Barta bounds for the 5gφ level of FHe¹⁰⁺ at R = 2

An electron in ℝ³ has H = −½Δ − 9/r_A − 2/r_B in atomic units, with A and B fixed 2 apart. With ξ = (r_A+r_B)/2 and η = (r_B−r_A)/2, 5gφ is ρ³e^(3iφ)f(ξ)g(η), in cylindrical ρ and φ, where f has no node and g has one node. We enclose its energy E without any integral.

Bounds are rounded outwards (lower ones down, upper ones up). Gaps come from the printed bounds.

For E = −(1/2)p², 2r_Ar_B(H−E) acts on fg as the sum of
X = −(ξ²−1)∂² − 8ξ∂ + p²(ξ²−1) − 22ξ and Y = −(1−η²)∂² + 8η∂ + p²(1−η²) − 14η.
X's lowest eigenvalue α and Y's second β grow with p and cancel at 5gφ, so α + β ≥ 0 at some p proves E ≥ −(1/2)p². Barta's inequality, applied between the nodes, keeps them within the ranges of Xf/f and Yg/g for trial functions with the right numbers of nodes. These ratios have poles unless Xf and Yg vanish at the nodes.

From below, take p = 2.16, t = (ξ−1)/(ξ+1) in [0,1), and f = (ξ+1)^(1.093) e^(−2.16ξ)h(t). Then Xf/f has the term (4.32×5.093 − 22)ξ ≥ 0.00176, and the rest is −9.0938 − 4.4736t − [t(1−t)²h″ + (4 − 8.454t − 4.186t²)h′]/h. Put h = exp(∫v dt) with v = 0.375. That makes the rest
−10.5938 − 1.4440t + 1.851t² − 0.1406t³,
whose turning and end values are −10.5938 at t = 0, −10.8843 at 0.41 and −10.3274 at 1. Adding the ξ term's 0.00176, α ≥ −10.883.
Put g = (η−0.334)exp(∫v dη) with v = ℓ + (η−0.334)(0.223 − 0.057η), where ℓ ≈ 1.5038 has the least degree that makes Yg vanish at 0.334. Then Yg/g = 4.6656 − 14η − 4.6656η² − (1−η²)(2.2849 + 0.5779η − 0.1044η² − 0.0276η³ + 0.0032η⁴) + 8η(1.4293 + 0.2420η − 0.057η²) − (−8.5585 − 3.1215η − 0.446η² + 0.114η³), the last bracket coming from differentiating the factor (η−0.334). That is
10.9393 − 0.0222η + 0.1059η² + 0.0355η³ − 0.1076η⁴ − 0.0276η⁵ + 0.0032η⁶,
whose turning and end values are 10.9551 at η = −1, 10.9738 at −0.72, 10.9381 at 0.10, 10.9577 at 0.70 and 10.9265 at 1. So β ≥ 10.926, α + β ≥ 0.043, and E ≥ −(1/2)(2.16)² ≥ −2.3328. Here and below, coefficients are shown rounded, but each step and value uses the exact ones.

From above, take p = 2.135, and f = (ξ+1)^(1.15) e^(−2.135ξ)h(t). Then Xf/f has the term (4.27×5.15 − 22)ξ ≤ −0.0095, and the rest is −9.5105 − 4.7725t − [t(1−t)²h″ + (4 − 8.24t − 4.3t²)h′]/h. Put h = exp(∫v dt) with v = 0.38. That makes the rest
−11.0305 − 1.7857t + 1.9228t² − 0.1444t³,
whose turning and end values are −11.0305 at t = 0, −11.4608 at 0.49 and −11.0378 at 1. Adding the ξ term's −0.0095, α ≤ −11.040.
Put g = (η−0.33)exp(∫v dη) with v = ℓ + (η−0.33)(0.21 − 0.05η), where ℓ ≈ 1.4813 has the least degree that makes Yg vanish at 0.33. Then Yg/g = 4.5582 − 14η − 4.5582η² − (1−η²)(2.2203 + 0.5396η − 0.0899η² − 0.0227η³ + 0.0025η⁴) + 8η(1.4120 + 0.2265η − 0.05η²) − (−8.5577 − 3.0626η − 0.42η² + 0.1η³)
= 10.8956 − 0.1809η − 0.0160η² + 0.0623η³ − 0.0924η⁴ − 0.0227η⁵ + 0.0025η⁶,
whose turning and end values are 10.9309 at η = −1, 10.9756 at −0.65 and 10.6484 at 1. So β ≤ 10.976, α + β ≤ −0.064, and E ≤ −(1/2)(2.135)² ≤ −2.279.

At p = 2.16, α's floor −10.883 becomes −13.57 without the coefficient 0.375. At p = 2.16, β's floor 10.926 becomes 8.00 with the node 0.334 at 0.284, 8.46 with the node 0.334 at 0.384, 8.57 without the coefficient 0.223 and 10.34 without the coefficient −0.057. Without (ξ+1)^(1.093), Xf/f would fall like −4.72ξ and give no bound.

Tuning p, the nodes and the polynomials in the two exponents, of the listed degrees in t and η, gives these bounds on E. It starts from a fit to the finite-difference results below. The slack is how far the floors lie under α and β at the true p.
degrees | lower | upper | gap/(−E) | slack under α, β | time
0, 1 | −2.73 | −2.09 | 28% | 3, 2 | 30 ms
0, 2 | −2.53 | −2.13 | 17% | 3, 0.2 | 50 ms
1, 3 | −2.329 | −2.294 | 1.5% | 0.02, 0.01 | 70 ms
1, 4 | −2.327 | −2.294 | 1.4% | 0.02, 4×10⁻⁵ | 90 ms
2, 5 | −2.32570 | −2.32512 | 0.025% | 0.004, 4×10⁻⁵ | 0.1 s
3, 7 | −2.325400 | −2.325348 | 0.0022% | 6×10⁻⁵, <10⁻⁶ | 0.1 s
4, 9 | −2.3253957 | −2.3253940 | 7.3×10⁻⁵% | 1×10⁻⁵, <10⁻⁶ | 0.2 s

Finite differences, uncertified, give E ≈ −2.32539 and α = −β ≈ −10.94, with g vanishing at η ≈ 0.334.